20 strictly correlated electrons in a dome-shaped dot with a super-Gaussian core

In the continuous plane, 20 electrons have a density ρ that is the sum of a part ∝ exp(−r³), holding 4, and a part ∝ (1 − r²/100)^(3/2) for r < 10, holding 16. Pairs at distance d repel with w = 1/d. V is the least mean repulsion of any plan, a joint distribution of the 20 positions with density ρ.

Bounds on V are rounded outwards (lower ones down, upper ones up), and percentages come from the printed numbers unless stated otherwise.

A first bound uses only ∫r²ρ ≈ 4·0.659 + 16·(200/7) ≈ 460. As Σ_{i<j} d² = 20Σ|r_i|² − |Σr_i|², the mean d² of the 190 pairs is at most (2/19)·460 ≈ 48.4, and since w is falling and convex in d², V is at least 190 times w at that d²: V ≥ 27.3.

Upper bounds. The mean number N(r) within r is 1, 2, … at r = 0.463, 0.680, 0.886, 1.14, 1.62, 2.28, 2.82, 3.30, 3.73, 4.14, 4.53, 4.92, 5.31, 5.70, 6.10, 6.52, 6.99, 7.51, 8.19. Cut ρ into 2000 thin annuli of equal weight, deal them into 100 equally likely configurations, optimize each one's angles and rotate it at random. Placing electrons at N(r) = t, 1 + t, 2 + t, … for 0 < t < 1 gives V ≤ 42.792, the zigzag t, 2 − t, 2 + t, 4 − t, 4 + t, … gives 42.679, and annealing the deal gives 42.644 (11 s).

Lower bounds. Suppose w ≥ g = u(r) + u(r′) + Σ_{l≤L} K_l(r, r′) cos lθ at all radii and mutual angles θ, where each kernel K_l is positive semidefinite. Summed over all pairs and self-pairs, its term is a sum of squared multipole moments, which average at least those of ρ (zero for l > 0). So V ≥ 19∫ρu + ½∬ρρK₀ − ½Σ∫ρK_l(r, r). A semidefinite program finds g in 20 radial splines, and interval arithmetic checks it everywhere, lowering it slightly where needed. Gaps to the best plan are relative to its repulsion:
L | unknowns | V ≥ | gap | time | g at r = r′ = 4.1
0 | 210 | 31.988 | 25% | 4 s | 0.122
1 | 420 | 39.143 | 8.2% | 6 s | 0.172 + 0.074 cos θ
2 | 630 | 41.317 | 3.1% | 7 s | 0.201 + 0.115 cos θ + 0.036 cos 2θ
3 | 840 | 42.101 | 1.3% | 8 s | 0.220 + 0.144 cos θ + 0.058 cos 2θ + 0.019 cos 3θ
4 | 1050 | 42.409 | 0.55% | 9 s | 0.232 + 0.162 cos θ + 0.073 cos 2θ + 0.031 cos 3θ + 0.010 cos 4θ
6 | 1470 | 42.587 | 0.13% | 15 s | 0.244 + 0.181 cos θ + 0.089 cos 2θ + 0.043 cos 3θ + 0.019 cos 4θ + 0.007 cos 5θ + 0.002 cos 6θ
8 | 1890 | 42.600 | 0.10% | 15 s | 0.245 + 0.184 cos θ + 0.091 cos 2θ + 0.045 cos 3θ + 0.021 cos 4θ + 0.008 cos 5θ + 0.002 cos 6θ + 0.001 cos 7θ
12 | 2730 | 42.601 | 0.10% | 27 s | 0.245 + 0.184 cos θ + 0.090 cos 2θ + 0.045 cos 3θ + 0.020 cos 4θ + 0.008 cos 5θ + 0.002 cos 6θ + 0.001 cos 7θ
Terms of g under 0.0005 in size are left out.

So 42.601 ≤ V ≤ 42.644. What follows is uncertified. In the best plan, multipole fluctuations account for 6% of the unrounded gap (l = 0), 8% (l = 1), 3% (l = 2), 4% (l = 3), 3% (l = 4), 2% (l = 5) and 3% (l = 6). The rest is any other l, w − g on the plan's pairs, and discretization.

The bound's derivative approximates the Kantorovich potential v = δV/δρ; a trap −v would balance the repulsion. The last three columns are averages over the best plan, for an electron at r and for the count within r:
r | N(r) | ρ | v − v(9.1) | r² × outward force | distance to nearest neighbour | count's variance
0.2 | 0.19 | 1.5 | 6.71 | 0.04 | 0.86 | 0.2
0.36 | 0.62 | 1.5 | 6.49 | 0.22 | 0.87 | 0.2
0.82 | 2.69 | 0.94 | 5.47 | 1.59 | 0.90 | 0.4
1.5 | 4.82 | 0.17 | 4.08 | 3.68 | 1.2 | 0.2
2.8 | 6.95 | 0.11 | 2.67 | 5.91 | 2.2 | 0.3
3.7 | 8.93 | 0.10 | 2.09 | 7.66 | 2.9 | 0.5
4.6 | 11.17 | 0.089 | 1.63 | 10.27 | 3.2 | 0.8
5.4 | 13.24 | 0.076 | 1.26 | 13.05 | 3.3 | 0.4
6.2 | 15.24 | 0.061 | 0.917 | 15.48 | 3.5 | 1.4
7.1 | 17.23 | 0.044 | 0.581 | 17.36 | 3.9 | 0.4
8.6 | 19.45 | 0.017 | 0.127 | 19.23 | 4.6 | 0.2
9.1 | 19.80 | 0.0091 | 0 | 19.63 | 4.8 | 0.2

How closely the rounded series for g follow w at r = r′ = 4.1 (rounded and not yet lowered, they can slightly exceed it):
θ | w | L = 1 | L = 2 | L = 4 | L = 12
15° | 0.934 | 0.243 | 0.343 | 0.479 | 0.544
30° | 0.471 | 0.236 | 0.319 | 0.404 | 0.430
45° | 0.319 | 0.224 | 0.282 | 0.315 | 0.318
60° | 0.244 | 0.209 | 0.241 | 0.241 | 0.244
75° | 0.200 | 0.191 | 0.200 | 0.194 | 0.200
90° | 0.172 | 0.172 | 0.165 | 0.169 | 0.173
105° | 0.154 | 0.153 | 0.140 | 0.154 | 0.154
120° | 0.141 | 0.135 | 0.126 | 0.141 | 0.141
150° | 0.126 | 0.108 | 0.119 | 0.123 | 0.126
180° | 0.122 | 0.098 | 0.122 | 0.122 | 0.119

Each program's dual is a relaxed pair distribution. In any plan 20 + 2⟨Σ_{i<j} cos lθ⟩ is a mean square, but these distributions need to keep it nonnegative only for l ≤ L:
l | L = 1 | L = 2 | L = 4 | L = 12 | plan
1 | 0.3 | 0.1 | 0.3 | 0.2 | 0.2
2 | −348 | 1.6 | 0.6 | 1.1 | 1.4
3 | 74 | −318 | 2.3 | 0.7 | 0.5
4 | 362 | 97 | 1.7 | 7 | 11
5 | −65 | 37 | −193 | 16 | 20
6 | −284 | 300 | 99 | 12 | 11